Zero-point energy of singlet HSiBr with the exact kinetic energy

In singlet HSiBr, let ρ₁ and ρ₂ be the vectors from the central Si to H and Br, in units of 1.524 and 2.267 Å, and θ the angle between them. Put uᵢ = 1/|ρᵢ|, zᵢ = 1 − uᵢ and d = cos θ + 0.075. With the commonest isotopes and the centre of mass removed, in cm⁻¹,

H = −7.202∇₁² − 0.04156∇₂² − (0.5093∇₁ + 0.3424∇₂)² + V₁ + V₂ + (7.202u₁² + 0.04156u₂²)(2790d² + 70d³) + W,
V₁ = 136000z₁² − 24000z₁³ + 10000z₁⁶,
V₂ = 251000z₂² − 418000z₂³ + 30000000z₂⁶,
W = 4300z₁z₂ + 6400z₁u₁d − 18000z₂u₁d.

The potential was fitted to B3LYP/def2-TZVPP gradients near equilibrium, except for the sixth powers, which were added to keep each Vᵢ above most of its quadratic term. The rounded numbers define H. Bound the lowest of its levels E₀ ≤ E₁ ≤ … with zero angular momentum. All claims are about this model, not about experiment.

Bounds, including any figure marked "at least", are rounded outwards (lower ones down, upper ones up), and the coefficients of inequalities in the safe direction. Gaps and percentages come from the printed bounds.

Three steps lead to a solvable operator below H. The term with the sum of gradients is the central Si atom's kinetic energy, which is nonnegative and is dropped. By Sturm's theorem V₁ ≥ 120000z₁² and V₂ ≥ 203000z₂². And completing squares, 4300z₁z₂ ≥ −520z₁² − 8890z₂², 6400z₁u₁d ≥ −5810z₁² − 245·7.202u₁²d² and −18000z₂u₁d ≥ −46000z₂² − 245·7.202u₁²d²; the bend on the other bond is lowered by the same 490d², to match.

At zero angular momentum ψ depends only on the lengths ρᵢ and on c = cos θ, and on ρ₁ρ₂ψ each −∇ᵢ² acts as −∂²/∂ρᵢ² + uᵢ²L², with L² = −∂_c(1 − c²)∂_c. What is left therefore separates, since both bonds see the same angular operator L² + 2300d² + 70d³. Its lowest levels λ are at least 47.06 and 141.66, as found in Legendre polynomials with the potential among high degrees replaced by its minimum.

Each bond is then a Kratzer problem k(−∂²/∂ρ² + λu²) + Dz², with levels D(1 − g/n²) for g = D/k and n = v + ½ + √(g + λ + ¼), v = 0, 1, …. For Si–H, k = 7.202 and D = 120000 − 520 − 5810 = 113670, so g ≈ 15783.1 and the lowest has n − √g ≈ 0.688149 and an energy of at least 1235.1. For Si–Br, k = 0.04156 and D = 203000 − 8890 − 46000 = 148110, so g ≈ 3563760 and the lowest has n − √g ≈ 0.512530 and an energy of at least 80.39. Adding the two bonds' energies at the same λ, for quanta (v₁, v₂, angular), gives E₀ ≥ 1315.49 from (0, 0, 0), E₁ ≥ 1472.15 from (0, 1, 0), E₂ ≥ 1628.56 from (0, 2, 0) and E₃ ≥ 1784.72 from (0, 3, 0) (100 ms).

That bound on E₀ is 261 under the best upper bound below, or 17% of E₀. In the best trial state below (uncertified), the central atom's kinetic energy accounts for 96 of it, the lowered stretching curves for 77 and the cross terms for 74; the other 14 is gained by relaxing the state.

Temple's inequality needs a bound on E₁ above E₀ ≈ 1576.6, and 1472.15 is below it. Call the separable operator H₀. The levels of H₀ + t(H − H₀) rise with t, so a lower bound at one t holds at all larger t, and for H. If at some t a level's Ritz value is under the known bound on the next, Lehmann's method bounds that level and all lower ones from below. Starting from the separable state (0, 3, 0), with 520 functions (25 s):

t | known | Ritz value of the level beneath, at this t | new bounds
0.16 | E₃ ≥ 1784.72 | 1756.9 | E₂ ≥ 1756.8
0.52 | E₂ ≥ 1756.8 | 1739.8 | E₁ ≥ 1739.8

Now take ρ₁^135.5 exp(−135ρ₁) ρ₂^1258.3 exp(−1257ρ₂) (1 − cos θ)^27(1 + cos θ)^24 times a polynomial in ρ₁, ρ₂ and cos θ. All integrals are rational multiples of its norm (3.6 s). The Ritz energy ε is an upper bound, and with E₁ ≥ 1739.8 and the variance σ², Temple's lower bound is ε − σ²/(1739.8 − ε), provided that the denominator is positive.

degree | functions | ε | σ² | Temple's bound | gap/E₀
0 | 1 | 1590 | 12090 | 1508 | 5.2%
2 | 10 | 1577.2 | 1090 | 1570.4 | 0.43%
4 | 35 | 1576.66 | 60.95 | 1576.28 | 0.024%
6 | 84 | 1576.641 | 4.357 | 1576.613 | 0.0018%
8 | 165 | 1576.6394 | 0.4030 | 1576.6369 | 0.00016%
10 | 286 | 1576.63933 | 0.04515 | 1576.63904 | 1.8×10⁻⁵%

So 1576.63904 ≤ E₀ ≤ 1576.63933 for singlet HSiBr. The harmonic frequencies of this H are 2016.7, 776.3 and 393.6, and half their sum, 1593.3, is too high by at least 16. The best state has ⟨z₁⟩ = 0.0111, ⟨z₂⟩ = 0.00166 and ⟨d⟩ = −0.0016, uncertified.

Gaps and ratios use the printed bounds unless stated. Intermediate decimals and uncertified values are each rounded from full precision. The final lower bound is the row of degree 10.